The saturation field of a spin-½ Heisenberg strip with four sites, three triangles and three pentagons per cell

Each cell n ∈ ℤ has spins aₙ, bₙ, cₙ and dₙ of length ½ (ħ = 1), and

H = H₀ − h Sᶻ_total, with H₀ = Σₙ [aₙ·bₙ + bₙ·cₙ + aₙ·cₙ + aₙ·dₙ + dₙ·cₙ₊₁ + bₙ·aₙ₊₁ + cₙ·bₙ₊₁ + cₙ·aₙ₊₁].

Bracket h_sat, the least h at which the polarized state is a ground state.

Upper bounds are rounded up.

The polarized state has ⟨H₀⟩ = 2 per cell. A magnon (one spin lowered by a step) of momentum k costs an eigenvalue of h + T, where the Hermitian matrix T has

T_aa = −2.5, T_bb = −2, T_cc = −2.5, T_dd = −1, T_ab = 0.5 (1 + e^(−ik)), T_ac = 0.5 (1 + e^(−ik)), T_ad = 0.5, T_bc = 0.5 (1 + e^(−ik)), T_bd = 0, T_cd = 0.5 e^(−ik).

With u = cos k, det(h + T) = h⁴ − 8h³ − 1.5uh² + 21.25h² + u²h + 6.25uh − 21.25h − 0.5u³ − 2u² − 4.5u + 7. This is h(h − 3.5)(h² − 4.5h + 4) at k = 0 and (h − 2)(h − 2.5)(h² − 3.5h + 2) at k = π. Over all k, the largest root in h occurs at k ≈ 0.322π. Below it a magnon lowers the energy, so h_sat ≥ h₁ ≈ 3.55147.

For each spin let ν = ½ − Sᶻ and β = S⁺. Then, summing the quadratic form over sites, H = const + β†(h + T)β + V, with

V = Σₙ [ν(aₙ)ν(bₙ) + ν(bₙ)ν(cₙ) + ν(aₙ)ν(cₙ) + ν(aₙ)ν(dₙ) + ν(dₙ)ν(cₙ₊₁) + ν(bₙ)ν(aₙ₊₁) + ν(cₙ)ν(bₙ₊₁) + ν(cₙ)ν(aₙ₊₁)].

Every part is nonnegative at h₁, so h_sat = h₁ exactly.

For comparison, H is the sum of the translates of

K = a₂·b₂ + (1/2) (b₁·c₁ + b₂·c₂) + a₂·c₂ + a₂·d₂ + d₁·c₂ + b₁·a₂ + c₁·b₂ + c₁·a₂ − h[aᶻ₂ + (1/2) (bᶻ₁ + bᶻ₂ + cᶻ₁ + cᶻ₂ + dᶻ₁ + dᶻ₂)],

whose polarized state lies below all its states with 1, 2, 3 and 4 magnons beyond h ≈ 3.794, 3.316, 2.717 and 2.213 respectively (no larger number needs more than the highest of these), so h_sat ≤ 3.794. Adding to K the best terms that cancel between translates gives 3.55148.

With coupling g on cₙ·aₙ₊₁, the cluster a₁…a₃ confirms each h₁ as h_sat to 0.00001:

g | h₁ | reached at
−1 | (9 + √17)/4 ≈ 3.2808 | k = 0
0.25 | (9 + √17)/4 ≈ 3.2808 | k = 0
0.5 | 3.2836 | k ≈ 0.353π
1.5 | 4 | k = 0
2 | 4.5 | k = 0
3 | 5.5 | k = 0